The order of 2 forms of CH₃P, by two-sided energy bounds

A. H₂CPH has a symmetric H₂C–P unit in the yz plane, with z pointing from C to P, and H′ turned about z by τ from the +y side. It has C–H = 1.10 Å, C–P = 1.67 Å, P–H′ = 1.44 Å, ∠HCP = 122°, ∠CPH′ = 97° and τ = 0°. Its state is the lowest ¹A′ in Cs, from 8a′² 9a′² 10a′² 2a″².
B. H₃CP has C–P in that order along the threefold axis z, and one H in the yz plane. It has C–H = 1.10 Å, C–P = 1.85 Å and ∠HCP = 111°. Its state is the lowest ³A″ in Cs, from 2e⁴ 7a₁² 3e².

At each geometry Ĥ is the Coulomb Hamiltonian of 8 electrons (16 more are frozen) in 9 orbitals: the highest occupied orbitals of restricted Hartree–Fock in cc-pVDZ, and the virtual combinations that complete the STO-3G space by largest overlap. Its rounded integrals define a finite-basis problem, not the continuum one. Bound the energy differences, in mEh, from k Lanczos steps on each Hartree–Fock (HF) determinant. Bounds are rounded outwards. Widths are taken from the printed bounds; other table entries, intermediate steps and diagnostics use unrounded values.

As exceptions, Ritz differences, bounds on differences and percentages based on them come from bounds that are already rounded.

Count each spectrum from its own HF energy (−380.309 Eh for A), so that the first Lanczos element is a₁ = 0. Later diagonal elements are a_k, and off-diagonal ones b_k. β is the second level rounded down, proved by an untimed Cholesky factorization of the whole matrix with its lowest state lifted. Percentages are the largest uncertified weights of excitations.
form | HF energy | states | second level | β | largest part of b₁² | b₁ | a₂ | b₂
A | 0 | 2744 | 89% 2a″ → 3a″ | 285 | 15% 2a″² → 3a″² | 308.06 | 1503.44 | 611.73
B | −10.35915 | 3804 | 97% 7a₁ → 3e | 123 | 50% 2e² → 4e² | 268.94 | 1686.91 | 455.06

The lowest Ritz value U is an upper bound, and Temple's U − σ²/(β − U) a lower one. Lehmann's, the best from the same moments, is the lowest level after adding the diagonal element that makes β an eigenvalue. Take k = 2. For A, U = 1503.44/2 − √(1503.44²/4 + 308.06²) ≈ −60.67, with the residual σ = 611.73×60.67/√(308.06² + 60.67²) = 118.20, so Temple gives −60.67 − 118.20²/345.67 ≈ −101.1. Lehmann's extra element is 285 + 611.73²/(1503.44 − 285 + 308.06²/285) = 526.2, which gives −95.3. For B, U = 1686.91/2 − √(1686.91²/4 + 268.94²) ≈ −41.84, with the residual σ = 455.06×41.84/√(268.94² + 41.84²) = 69.95, so Temple gives −41.84 − 69.95²/164.84 ≈ −71.6. Lehmann's extra element is 123 + 455.06²/(1686.91 − 123 + 268.94²/123) = 219.2, which gives −69.6.

To enclose the difference between B and A (uncertified, 16.58), start from that of the HF energies, add a bound on the first one's correlation energy, and subtract the opposite bound on the second's. The correlation energies shown use Lehmann's bound:
k | ms | correlation, A | correlation, B | Ritz difference (no bound) | Temple | Lehmann | width/difference
1 | 14 | [−333.0, 0] | [−588.1, 0] | −10.4 | [−598.5, 322.7] | [−598.5, 322.7] | 56
2 | 27 | [−95.3, −60.6] | [−69.6, −41.8] | 8.4 | [−21.4, 49.0] | [−19.4, 43.2] | 3.8
3 | 40 | [−76.6, −67.8] | [−48.3, −43.8] | 13.64 | [8.1, 26.7] | [9.1, 22.5] | 0.81
4 | 52 | [−73.0, −70.2] | [−45.3, −44.2] | 15.64 | [14.1, 20.7] | [14.5, 18.5] | 0.24
6 | 79 | [−71.61, −71.21] | [−44.49, −44.36] | 16.49 | [16.27, 17.35] | [16.36, 16.90] | 0.033
8 | 100 | [−71.367, −71.327] | [−44.417, −44.394] | 16.57 | [16.526, 16.636] | [16.550, 16.614] | 0.0039
10 | 130 | [−71.341, −71.337] | [−44.402, −44.398] | 16.58 | [16.573, 16.587] | [16.575, 16.584] | 0.00054

Against the uncertified −71.34 and −44.40, the printed upper bounds at k = 4 are off by 1.14 and 0.2, which cancel to 0.94 in their difference. In the enclosure they add, along with Lehmann's 1.66 and 0.9, to 3.9 before its own rounding. The first row to prove that B lies above A is k = 3. Hartree–Fock has them the other way round, by 10.4.

form | largest weights (uncertified) | correlation, k = 10 | above A | kJ/mol | CCSD(T), kJ/mol
A | 94% RHF and 2.8% 2a″² → 3a″² | [−71.341, −71.337] | 0 | 0 | 0
B | 97% ROHF and 1.1% 2e² → 4e² | [−44.402, −44.398] | [16.575, 16.584] | [43.51, 43.55] | 49.3

No other symmetry of the same spin in this space falls below these bounds. The last column, uncertified, correlates the valence electrons in all of cc-pVDZ. It puts B 13% above the middle of its interval, an effect of the small space that the bounds do not cover.